A two-electron GaAs quantum dot in a magnetic field

Two electrons move in a continuous plane with ħω₀ = 3 meV of parabolic confinement and a perpendicular field of 3 T. GaAs is modelled by one band with m* = 0.067, dielectric constant 12.4 and |g*| = 0.44, taking 1 hartree = 27211.4 meV and μ_B = 0.057884 meV/T as exact. Is the ground state a singlet or a triplet?

Bounds on ε, on energies and on the fields at which levels change order are rounded outwards (lower ones down, upper ones up). Percentages come from the printed bounds.

In meV, ½ħω_c = 0.057884 × 3/0.067 = 2.5918, ħω = √(3² + 2.5918²) = 3.9645, and the effective hartree is 27211.4 × 0.067/12.4² = 11.857. So the relative motion is p² + r²/4 + λ/r with λ = √(11.857/3.9645) = 1.7294. If λ/r raises its lowest level of angular momentum m by ε, the energy is 3.9645(2 + m + ε) − 2.5918m, less 0.44 × 0.057884 × 3 = 0.07641 for the triplets of odd m. Only m ≥ 0 can win.

In the free state, Bazley gives ε ≥ min(λ/⟨r⟩, 2), and first order ε ≤ λ⟨r⟩/(2m + 1). The tangent 1/r ≥ 3/2a − r²/2a³ leaves an oscillator.
m | ⟨r⟩ | Bazley | a | tangent | first order
0 | √(π/2) | 1.379 | 1.8 | 1.4412 + 1(√0.4069 − 1), so 1.079 | 2.168
1 | (3/2)√(π/2) | 0.919 | 2.2 | 1.1791 + 2(√0.6752 − 1), so 0.822 | 1.084
2 | (15/8)√(π/2) | 0.735 | 2.6 | 0.9977 + 3(√0.8032 − 1), so 0.686 | 0.813

Now let f be that state times n powers of r. Rayleigh–Ritz gives upper bounds, and the inner projection λ/r ≥ λ|g⟩⟨g|r|g⟩⁻¹⟨g|, on the functions g = (free Hamiltonian − energy)f, gives lower ones.
m | at λ = 0 | simple bounds | n = 8
0 | 7.929 | [13.396, 16.525] | [14.03995, 14.03996]
1 | 9.225 | [12.868, 13.523] | [13.18428, 13.18429]
2 | 10.674 | [13.588, 13.898] | [13.77366, 13.77367]
The tangent at a = 2.9 puts m = 3 above 14.349 even with the Zeeman term, and rises by about 1.1 for each further m. So the ground state is the m = 1 triplet, with the m = 2 singlet 0.58937 to 0.58939 meV higher. Of the listed m, the simple bounds would leave m = 0 and 1 open.

The first five m have these energies at other fields, where a higher m may lie lower.
B (T) | ħω | λ | m = 0 | m = 1 | m = 2 | m = 3 | m = 4
0 | √(9 + 0²) = 3.000 | 1.988 | [11.138, 11.139] | [12.406, 12.407] | [14.681, 14.682] | [17.273, 17.274] | [20.006, 20.007]
0.75 | √(9 + 0.6480²) = 3.069 | 1.966 | [11.350, 11.351] | [11.989, 11.990] | [13.693, 13.694] | [15.683, 15.684] | [17.852, 17.853]
1.5 | √(9 + 1.296²) = 3.268 | 1.905 | [11.956, 11.957] | [12.037, 12.038] | [13.283, 13.284] | [14.789, 14.790] | [16.519, 16.520]
4.5 | √(9 + 3.888²) = 4.911 | 1.554 | [16.793, 16.794] | [15.169, 15.170] | [15.329, 15.330] | [15.700, 15.701] | [16.490, 16.491]
6 | √(9 + 5.184²) = 5.989 | 1.407 | [19.849, 19.850] | [17.565, 17.566] | [17.425, 17.426] | [17.479, 17.480] | [18.050, 18.051]
9 | √(9 + 7.775²) = 8.334 | 1.193 | [26.279, 26.280] | [22.875, 22.876] | [22.331, 22.332] | [21.944, 21.945] | [22.271, 22.272]

These selected pairs of levels provably change order:
m | n | between (T) | width/upper end | time
0 and 1 | 2 | 1.56 and 1.67 | 6.6% | 0.27 s
0 and 1 | 3 | 1.61739 and 1.61807 | 0.042% | 0.23 s
0 and 1 | 4 | 1.61754 and 1.61757 | 0.0019% | 0.22 s
0 and 1 | 6 | 1.61754 and 1.61755 | 0.00062% | 0.22 s
1 and 3 | 8 | 5.76120 and 5.76121 | 0.00017% | 0.26 s
1 and 2 | 8 | 5.23950 and 5.23951 | 0.00019% | 0.26 s